A Delsarte–Yudin test of 2 mutually unbiased bases in dimension 17 as a ground state of exp(−2r²) on ℂP¹⁶

N = 34 pure states of a system with 17 levels act as classical particles. Unit vectors x and y have the distance r = √(1 − |⟨x,y⟩|²). The energy E sums exp(−2r²) over all 561 pairs, and E₀ is its minimum. The candidate is 2 of the 18 mutually unbiased bases that are known to exist here.

Bounds are rounded outwards (lower ones down, upper ones up). Unlike other decimals, differences from a bound (also as percentages) use its printed value.

A vector is orthogonal to the 16 others of its basis, and has squared overlap 1/17 with the 17 in other bases.

With t = |⟨x,y⟩|², a pair has f(t) = exp(2t − 2). The zonal polynomials of ℂP¹⁶ are P₁ = (17t − 1)/16, P₂ = (171t² − 36t + 1)/136, P₃ = (1330t³ − 570t² + 57t − 1)/816, … Decimals are calculated from unrounded values, and then rounded.
t | partners n | f | P₁ | P₂ | P₃
0 | 16 | 0.1353353 | −1/16 | 1/136 | −1/816
1/17 | 17 | 0.1522315 | 0 | −19/4913 | 200/250563
So E/N = ½ Σ n f = 2.37665. The candidate's structure factors S_k = 1 + Σ n P_k are S₁ = 0, S₂ = 304/289, S₃ = 14650/14739, so it's a 1-design. Any configuration's S_k are sums of squares, and for h = Σ c_k P_k,
2E/N = 34c₀ − h(1) + Σ n (f − h) + Σ_(k≥1) c_k S_k.
A bound needs h ≤ f and c₁, c₂, … ≥ 0.

Interpolating f at its own 0, 1/17, 1/17 gives Newton coefficients 0.1353353, 0.2872356, 0.2928663, and h = 0.1531323 + 0.3121545 P₁ + 0.2329229 P₂. It proves E₀/N ≥ 2.2541, and misses the candidate by (c₂S₂)/2 ≈ 0.123.

With S₁ = 0 the 33 partners have the mean t = 1/33, so Jensen's inequality suggests a tangent there. At t = 1/33, f = 0.1437911 and f′ = 0.2875821, so the tangent is h = 0.1519931 + 0.2706655 P₁. The slack f − h = (t − 1/33)² f⁽²⁾(ξ)/2 is nonnegative, like every derivative of f. Hence E₀/N ≥ (34c₀ − h(1))/2 ≈ (34 × 0.1519931 − 0.4226586)/2, and
2.37255 ≤ E₀/N ≤ 2.37665.

These bounds differ by 0.00410, which is 2.7% of the 0.152 saved over random positions. Of the slack, 50.5% comes from t = 0 and 49.5% from t = 1/17. The candidate is not a ground state: numerical descent reaches a verified E/N ≤ 2.37256, which is below the candidate's E/N by 0.00409, or over 99% of the gap. So 2.37255 ≤ E₀/N ≤ 2.37256.